A moment hierarchy for spins 1 on an 11-site fragment of the body-centred cubic lattice

All 11 sites have spin s = 1. H = Σ J Sᵢ·Sⱼ over 18 bonds:
J = 1 on 1–4, 1–5, 1–6, 2–4, 2–6, 2–7, 3–5, 3–6, 3–8, 4–9, 5–10, 6–9, 6–10, 6–11, 7–9, 7–11, 8–10, 8–11
It has 177,147 states and 16 site symmetries. Enclose its ground-state energy E₀.

Bounds are rounded outwards (lower ones down, upper ones up). Gaps and percentages come from the printed bounds.

Luttinger–Tisza. As a matrix, J + diag(μ) ⪰ 0 for μ = 3 on {1…5,7…11} and 6 on {6}. Then H + ½Σ μSᵢ² is a sum of squares, and E₀ ≥ −½Σ μ s(s+1) = −½(10×3×2 + 6×2) ≥ −36.000. With s² instead, unentangled states have ⟨H⟩ ≥ −18.000.

Or split H into solvable pieces and their symmetry images, and add up the minima. S(A) sums the spins on the sites A:
  S₆·S(1,2,3,9,10,11) ≥ −1×(6 + 1) = −7
  S₄·S(1,2,9) ≥ −1×(3 + 1) = −4; likewise S₅·S(1,3,10), S₇·S(2,9,11) and S₈·S(3,10,11)
So E₀ ≥ −7 − 4×4 = −23. Luttinger–Tisza's optimum would make S₆·S(1,2,3,9,10,11) ≈ −12.0, below its minimum.

From above, couple spins of sizes a and b to c (a ⊗ b → c), step by step. In a coupled state Sᵢ acts as gᵢS(A) (projection theorem), with g = 1 at first. Joining A to B adds the energy K times the product S(A)·S(B), where K = Σ J gᵢgⱼ over the bonds between them:
  Align S(1,3,10) to 3: g = 1/3.
  Align S(2,9) to 2: g = 1/2.
  Align S(4,6,7) to 3: g = 1/3.
  S(1,3,10) with S₅, 3 ⊗ 1 → 2: product (6 − 12 − 2)/2 = −4, K = 3×1×(1/3) = 1, energy −4; g scales by (12 − 4)/6 = 4/3 and −1/3.
  S(1,3,5,10) with S₁₁, 2 ⊗ 1 → 3: product (12 − 6 − 2)/2 = 2, K = 0, energy 0; g scales by (6 + 2)/12 = 2/3 and 1/3.
  S(1,3,5,10,11) with S₈, 3 ⊗ 1 → 2: product (6 − 12 − 2)/2 = −4, K = 2×1×(8/27) + 1×(1/3) = 25/27, energy −100/27; g scales by (12 − 4)/6 = 4/3 and −1/3.
  S(1,3,5,8,10,11) with S(2,9), 2 ⊗ 2 → 4: product (20 − 6 − 6)/2 = 4, K = 0, energy 0; g scales by 1/2 and 1/2.
  S(1,2,3,5,8,9,10,11) with S(4,6,7), 4 ⊗ 3 → 1: product (2 − 20 − 12)/2 = −15, K = 4×1×(16/81)×(1/3) + 6×1×(1/4)×(1/3) + 2×1×(2/9)×(1/3) = 443/486, energy −2215/162.
So E₀ ≤ −4 − 100/27 − 2215/162 = −3463/162, with S = 1.

Matrix-product states of spin 1 keeping 10, 30 and 70 multiplets (0.5 s) certify E₀ ≤ −22.225, −22.2422 and −22.2422. From below, minimize ⟨H⟩ over moments that obey ⟨O†O⟩ ≥ 0 for O in a growing span of operators, and two commutator conditions that any ground state meets. Quadratics are Sᵢ·Sⱼ, Sᵢ×Sⱼ and the symmetric traceless tensors SᵢᵃSⱼᵇ (also with i = j). Gaps are relative to the best trial energy, −22.2422:
  the identity and the 11 spins, which is Luttinger–Tisza with the best μ (14 moments, <0.1 s): E₀ ≥ −36.000, gap 62%
  + quadratics on the 18 bonds (102 moments, <0.1 s): E₀ ≥ −22.898, gap 2.9%
  + quadratics on 41 pairs within distance 2 (234 moments, 0.2 s): E₀ ≥ −22.375, gap 0.60%
  + quadratics on all 55 pairs (250 moments, 0.3 s): E₀ ≥ −22.322, gap 0.36%
  + ⟨[H, Sᵢ·Sⱼ×Sₖ]⟩ = 0 (250 moments, 0.2 s): E₀ ≥ −22.315, gap 0.33%
  + ⟨[O†, [H, O]]⟩ ≥ 0 (250 moments, 0.7 s): E₀ ≥ −22.299, gap 0.26%
  + Sᵢ(Sⱼ·Sₖ) and Sᵢ·Sⱼ×Sₖ on connected sites (1114 moments, 3 s): E₀ ≥ −22.2471, gap 0.022%
So −2.02247 ≤ E₀/11 ≤ −2.02201. Entanglement gains at least −18 + 22.2422 = 4.2422, and the enclosure's width, 0.0049, is 0.12% of that.

The quadratics gain 13.678 in reaching −22.322. That bound falls to −23.288 (7% of the gain lost) without Sᵢ·Sⱼ, falls to −27.102 (35% of the gain lost) without Sᵢ×Sⱼ and barely changes without the tensors.

Uncertified mean ⟨Sᵢ·Sⱼ⟩ in the last relaxation (trial state in brackets), for 37 of the 55 pairs:
  distance 1: −1.268 (−1.267) on 4 pairs like 1–4, −1.138 (−1.138) on 2 pairs like 1–6, −1.302 (−1.301) on 8 pairs like 2–4, −1.122 (−1.122) on 4 pairs like 2–6
  distance 2: 0.926 (0.926) on 8 pairs like 1–2, 0.873 (0.875) on 1–11, 0.835 (0.836) on 4 pairs like 2–3
  distance 3: −0.881 (−0.883) on 4 pairs like 1–7
  distance 4: 0.775 (0.777) on 2 pairs like 4–8
The pieces' gap of 3.4% arises as the trial state's unrounded correlations give S₆·S(1,2,3,9,10,11) ≈ −6.76 against −7 and S₄·S(1,2,9) ≈ −3.87 against −4.

With ⟨H⟩ at most the trial energy, quadratics and commutators certify that in any ground state ⟨Sᵢ·Sⱼ⟩, averaged over the 4 pairs like 2–6, is in [−1.141, −1.096], below the unentangled limit −1. Likewise 1.9 ≤ S(S+1) ≤ 2.3, so the total spin is 1. As no loop is frustrated, Lieb–Mattis agrees.